Three electrons on a ring with a sideways force

Three electrons (ħ = m = 1) move in the continuum on a ring of circumference 6, with −3 ≤ x ≤ 3, in the potential v(x) = −0.2 cos(πx/3). They have the softened Coulomb repulsion w(r) = 1/√(r² + 0.25) along the chord r = (6/π)|sin(πΔx/6)|. E is the lowest doublet without flux. What does a flux Φ of half a quantum do?

Bounds, including those on w and one-electron levels, are rounded outwards (lower ones down, upper ones up). Gaps come from the printed numbers.

The lowest one-electron levels are:
Φ | orbital | free wavenumber | energy to first order in v | certified at least
0 | 1 | 0 | 0 + 0 | −0.035
0 | 2, 3 | ±(1/3)π | 0.548 + 0 ± 0 | 0.542, 0.576
0 | 4, 5 | ±(2/3)π | 2.193 + 0 ± 0 | 2.195, 2.195
½ | 1, 2 | ±(1/6)π | 0.137 + 0 ± 0.100 | 0.028, 0.227
½ | 3, 4 | ±(1/2)π | 1.234 + 0 ± 0 | 1.237, 1.239
Dropping w gives E ≥ −2 × 0.035 + 0.542 = 0.472, and w ≥ w(6/π) ≥ 0.506 for each of three pairs raises that to 1.990.

A preliminary trial state gives E ≤ 2.82. Bazley's inequality w ≥ P[P(w + c)⁻¹P]⁻¹P − c holds for any projection P and shift c > 0. If P keeps the orbital products with energy under the cutoff 2.82 + 3c, all others stay at or above 2.82, and a finite matrix gives the bound. Projected singly, the pairs in the orbitals (1,1,2), even or odd under exchange, would trade means for harmonic means:
pair | number | ⟨w⟩ | 1/⟨1/(w + 0.15)⟩ − 0.15
(1,1) even | 1 | 0.961 | 0.806
(1,2) odd | 1.5 | 0.905 − 0.274 ≈ 0.631 | 0.603
(1,2) even | 0.5 | 0.905 + 0.274 ≈ 1.179 | 1.019
First order is about 0.472 + 0.961 + 1.5 × 0.631 + 0.5 × 1.179 ≈ 2.969. The cutoff 3.27 keeps 18 doublets and gives 2.787. The best trial state's main configurations in the first eight orbitals have these uncertified weights.
orbitals | energy | in that matrix's lowest state | in the best trial state
(1,1,2) | −2 × 0.035 + 0.542 = 0.472 | 0.9123 | 0.8966
(1,2,3) | −0.035 + 0.542 + 0.576 = 1.083 | 0.0449 | 0.0521
(2,3,3) | 0.542 + 2 × 0.576 = 1.694 | 0.0267 | 0.0297
(1,2,5) | −0.035 + 0.542 + 2.195 = 2.702 | 0.0073 | 0.0087
(1,3,4) | −0.035 + 0.576 + 2.195 = 2.736 | 0.0064 | 0.0076
(1,1,4) | −2 × 0.035 + 2.195 = 2.125 | 0.0023 | 0.0026
(2,4,4) | 0.542 + 2 × 2.195 = 4.932 | left out | 0.0006
all others | – | 0.0001 | 0.0021

Rayleigh–Ritz gives upper bounds, and gaps are relative to w's effect, 2.34.
c | cutoff | states | lower | upper | gap | time
0.15 | 3.27 | 18 | 2.787 | 2.829 | 1.8% | 50 ms
1 | 5.82 | 48 | 2.808 | 2.820 | 0.51% | 60 ms
3 | 11.82 | 144 | 2.8151 | 2.8165 | 0.060% | 70 ms
7 | 23.82 | 402 | 2.816047 | 2.816136 | 0.0038% | 0.19 s
15 | 47.82 | 1132 | 2.8161098 | 2.8161146 | 0.00021% | 1.3 s
At the fixed cutoff 23.82, c = 0.35 gives 2.815673, c = 3.5 gives 2.815982, c = 7 gives 2.816047 and c = 7.7 gives only the omitted states' 23.82 − 3 × 7.7 = 0.72. Altogether 2.8161098 ≤ E ≤ 2.8161146.

The same method encloses the other states.
state | bound without w | main orbitals and weight | lower | upper | minus E
lowest quartet at Φ = 0 | 1.083 | (1,2,3), over 99% | 3.0756527 | 3.0756567 | [0.2595381, 0.2595469]
lowest doublet at Φ = ½ | 0.283 | (1,1,2), 93% | 2.6326941 | 2.6326991 | [−0.1834205, −0.1834107]
lowest quartet at Φ = ½ | 1.492 | (1,2,3), over 99% | 3.4855031 | 3.4855071 | [0.6693885, 0.6693973]
The flux lowers the ground state by between 0.1834107 and 0.1834205. The ground state is a doublet at both fluxes.

Other repulsions give:
w | ground state at Φ = 0 | at Φ = ½ | shift
0.1/√(r² + 0.25) | doublet [0.72090, 0.72091] | doublet [0.53110, 0.53111] | [−0.18981, −0.18979]
0.25/√(r² + 0.25) | doublet [1.08593, 1.08595] | doublet [0.89527, 0.89529] | [−0.19068, −0.19064]
0.5/√(r² + 0.25) | doublet [1.67855, 1.67858] | doublet [1.48876, 1.48879] | [−0.18982, −0.18976]
1.5/√(r² + 0.25) | doublet [3.90570, 3.90574] | doublet [3.73050, 3.73053] | [−0.17524, −0.17517]